Intermediate Hamiltonians for the exponential-cosine screened Coulomb potential

In the continuum in three dimensions, H = −½∇² + V(r) in atomic units, with V(r) = −e^(−0.02r) cos(0.02r)/r. Bound the lowest level E with ℓ = 1, by splitting off a solvable Coulomb Hamiltonian H₀ and projecting the rest on N functions. Errors, in brackets, are relative to the binding energy.

Bounds are rounded outwards (lower ones down, upper ones up), and the Sturmians' κ and Z in the safe direction. Errors come from the printed numbers.

Write H = H₀ + W with W > 0. By Cauchy–Schwarz, W ≥ Σ|i⟩(B⁻¹)ᵢⱼ⟨j| for any N functions, where Bᵢⱼ = ⟨i|1/W|j⟩. Bazley takes H₀'s lowest eigenstates, so the levels are bounded below by those of an N×N matrix, but capped at the first level of H₀ that is left out. Ritz's upper bound uses ⟨i|W|j⟩ in place of B⁻¹. Integrals and eigenvalues are enclosed in interval arithmetic, and errors are measured from the middle of a validated node count's interval. The tables give that matrix's lowest eigenvalue, the cap, and the resulting bounds.

For ℓ = 1, −0.105074639 < E < −0.105074638, and the next level is between −0.03596761 and −0.03596760. The base potential −1/r leaves W = 1/r − cos(0.02r)e^(−0.02r)/r. H₀'s levels begin −1/8, −1/18 and −1/32, and its first two reduced radial functions are r²e^(−r/2) and (1 − r/6)r²e^(−r/3). In the first, ⟨1/W⟩ ≈ 50.187708, whose inverse 0.019925198 replaces ⟨W⟩ ≈ 0.0199254211. For N = 2, with normalized functions, B ≈ [[50.1877079, −0.152404975], [−0.152404975, 51.0546119]] and B⁻¹ ≈ [[0.0199253783, 0.0000594799699], [0.0000594799699, 0.0195870467]].
N | matrix's lowest | cap | lower | Ritz | lower, next level
1 | −0.105074802 | −1/18 | −0.10507481 (0.00016%) | −0.105074578 (0.000058%) | −0.0556 (55%)
2 | −0.1050746729 | −1/32 | −0.105074673 (0.000033%) | −0.1050746306 (7.5×10⁻⁶%) | −0.03596846 (0.0024%)
3 | −0.1050746578 | −0.02 | −0.105074658 (0.000019%) | −0.1050746347 (3.6×10⁻⁶%) | −0.03596789 (0.00079%)

Bound Coulomb states are not complete, but the Sturmians Sₙ, which are r² e^(−κr) times Laguerre polynomials orthonormal in the weight 1/r, are. With a base −Z/r, they make H₀ + ½κ² diagonal, with entries κ(n + 2) − Z for n = 0, 1, …. Projecting W on Sₙ/r then proves E ≥ −½κ² if that diagonal plus B⁻¹ is positive, and no omitted entry is negative. Any Z ≥ 1 keeps W positive, and Z is taken about as large as the omitted entries allow. The Ritz column uses its own κ, at which −½κ² is its result. For N = 1, κ = 0.458462 and Z = 1.37 give the entries −0.453076 and 0.005386, and B⁻¹ ≈ 0.4530777 lifts the first to 1.7×10⁻⁶. For N = 2, κ = 0.45842055 and Z = 1.83 give the entries −0.9131589, −0.45473835 and 0.0036822. Then B ≈ [[1.0929834042, 0.049322394056], [0.049322394056, 1.0495258993]], and the sum [[0.0037124949, −0.043088305], [−0.043088305, 0.50009775]] has determinant 8.3×10⁻⁹.
N | κ | Z | lower | Sturmian Ritz | time
1 | 0.458462 | 1.37 | −0.105094 (0.018%) | −0.10410 (0.93%) | 70 ms
2 | 0.45842055 | 1.83 | −0.105074701 (0.000059%) | −0.1050652 (0.0090%) | 0.2 s
From below, these Sturmians don't beat the best result with three bound states.